Effective mass along ∇z from the ground state's density, in a hexagonal lattice with space group P6mm

In the infinite continuum, H = −∇² + (∇²√ρ)/√ρ has ground state √ρ, where

ρ = 1 + 0.15 C₁ − 0.3 C₂
C₁ = sin z
C₂ = [cos x + cos y + cos(x − y)] cos z

The coordinates are the phases of the reciprocal basis vectors, in which ∇² = ∂x² + ∂x∂y + ∂y² + 1.5∂z². For small k along ∇z the lowest band is φ|k|². Bound φ = m/m*, which is also a mean-field condensate's superfluid fraction at this density.

Bounds are rounded outwards (lower ones down, upper ones up). Percentages come from the printed numbers.

For periodic u, the state √ρ exp(iκ(z + u)) has energy κ²J, where J = ⟨ρ|∇(z + u)|²⟩ is a mean over the cell. The best u is exact to order κ², so φ = min J/1.5. Subdividing the cell proves 0.08 ≤ ρ ≤ 1.92, so φ ≥ 0.08. By Cauchy–Schwarz, any conserved current also gives a lower bound. A uniform one gives φ ≥ 1/⟨1/ρ⟩ ≥ 0.89, and straight streamlines (Leggett) the mean of each line's harmonic mean, φ ≥ 0.91. At fixed z, ρ averages to 1 + 0.15 sin z, so the best u(z) gives the harmonic mean of that, φ ≤ 0.989.

Any u has a residual r = ∇·ρ∇(z + u), and correcting it would lower J by exactly ⟨r (−∇·ρ∇)⁻¹ r⟩. Replacing ρ there by its extremes puts the minimum between J − R/0.08 and J − R/1.92, where R = ⟨r (−∇²)⁻¹ r⟩. These eight waves are needed, with −∇²f = tf:

wave | t | mean square
f₁ = cos z | 1.5 | 1/2
f₂ = [cos x + cos y + cos(x − y)] sin z | 2.5 | 3/4
f₃ = cos x + cos y + cos(x − y) | 1 | 3/2
f₄ = sin 2z | 6 | 1/2
f₅ = [cos x + cos y + cos(x − y)] cos 2z | 7 | 3/4
f₆ = [cos x + cos y + cos(x − y)] sin 2z | 7 | 3/4
f₇ = [cos(2x − y) + cos(x − 2y) + cos(x + y)] sin 2z | 9 | 3/4
f₈ = [cos 2x + cos 2y + cos(2x − 2y)] sin 2z | 10 | 3/4

∇z·∇C₁ = 1.5 f₁ and ∇z·∇C₂ = −1.5 f₂. So u = 0 has r = 0.225 f₁ + 0.45 f₂ and R = 0.225²×(1/2)/1.5 + 0.45²×(3/4)/2.5 ≈ 0.07763, giving 0.353 ≤ φ ≤ 0.974, which gains nothing from below. Next vary u in f₁ and f₂.

−∇·(C₁∇f₁) = (3/2) f₄
−∇·(C₂∇f₁) = (3/2) f₅
−∇·(C₁∇f₂) = (1/2) f₃ − 2 f₅
−∇·(C₂∇f₂) = (9/4) f₄ + (7/4) f₆ + (9/4) f₇ + (5/4) f₈

With coefficients c₁ and c₂, J = 1.5 − 0.225 c₁ − 0.675 c₂ + 0.75 c₁² + 1.875 c₂². Near its minimum, u = 0.15 f₁ + 0.18 f₂ has J ≈ 1.4224 and
r = −0.0135 f₃ + 0.08775 f₄ + 0.1215 f₅ + 0.0945 f₆ + 0.1215 f₇ + 0.0675 f₈.
Then R ≈ 0.00503 (its largest parts being 31% from f₅, 24% from f₇ and 19% from f₆), so 0.906 ≤ φ ≤ 0.947. The best u has the symmetry of ∇z·∇ρ, and all such waves up to a cutoff give:

symmetrized waves in u | J/1.5 ≤ | φ ≥ | φ ≤ | width/(1 − φ) | time
5 with t ≤ 2.5 | 0.949 | 0.908 | 0.947 | 69% | 4 ms
13 with t ≤ 6 | 0.948 | 0.912 | 0.947 | 62% | 0.9 ms
33 with t ≤ 13.5 | 0.9445 | 0.9395 | 0.9443 | 8.5% | 16 ms
75 with t ≤ 26.5 | 0.94393 | 0.94312 | 0.94389 | 1.4% | 3 ms
169 with t ≤ 49.5 | 0.94382 | 0.94370 | 0.94382 | 0.21% | 5 ms
377 with t ≤ 89.5 | 0.943803 | 0.943789 | 0.943802 | 0.023% | 12 ms
800 with t ≤ 154 | 0.9438004 | 0.9437993 | 0.9438004 | 0.0020% | 46 ms

So 1.0595460 ≤ m*/m ≤ 1.0595473. Second order in ρ − 1 gives 1 − 0.07763/1.5, which is provably too high, by about 7.9% of 1 − φ. Along ∇x, φ lies in [0.9857, 0.9858], so that direction is lighter.

Changing the modulation gives:

ρ | second order | certified φ
1 + 0.075 C₁ − 0.15 C₂ | 0.9871 | [0.9868, 0.9869]
1 − 0.3 C₂ | 0.9595 | [0.9561, 0.9562]
1 + 0.15 C₁ | 0.9888 | [0.9886, 0.9887]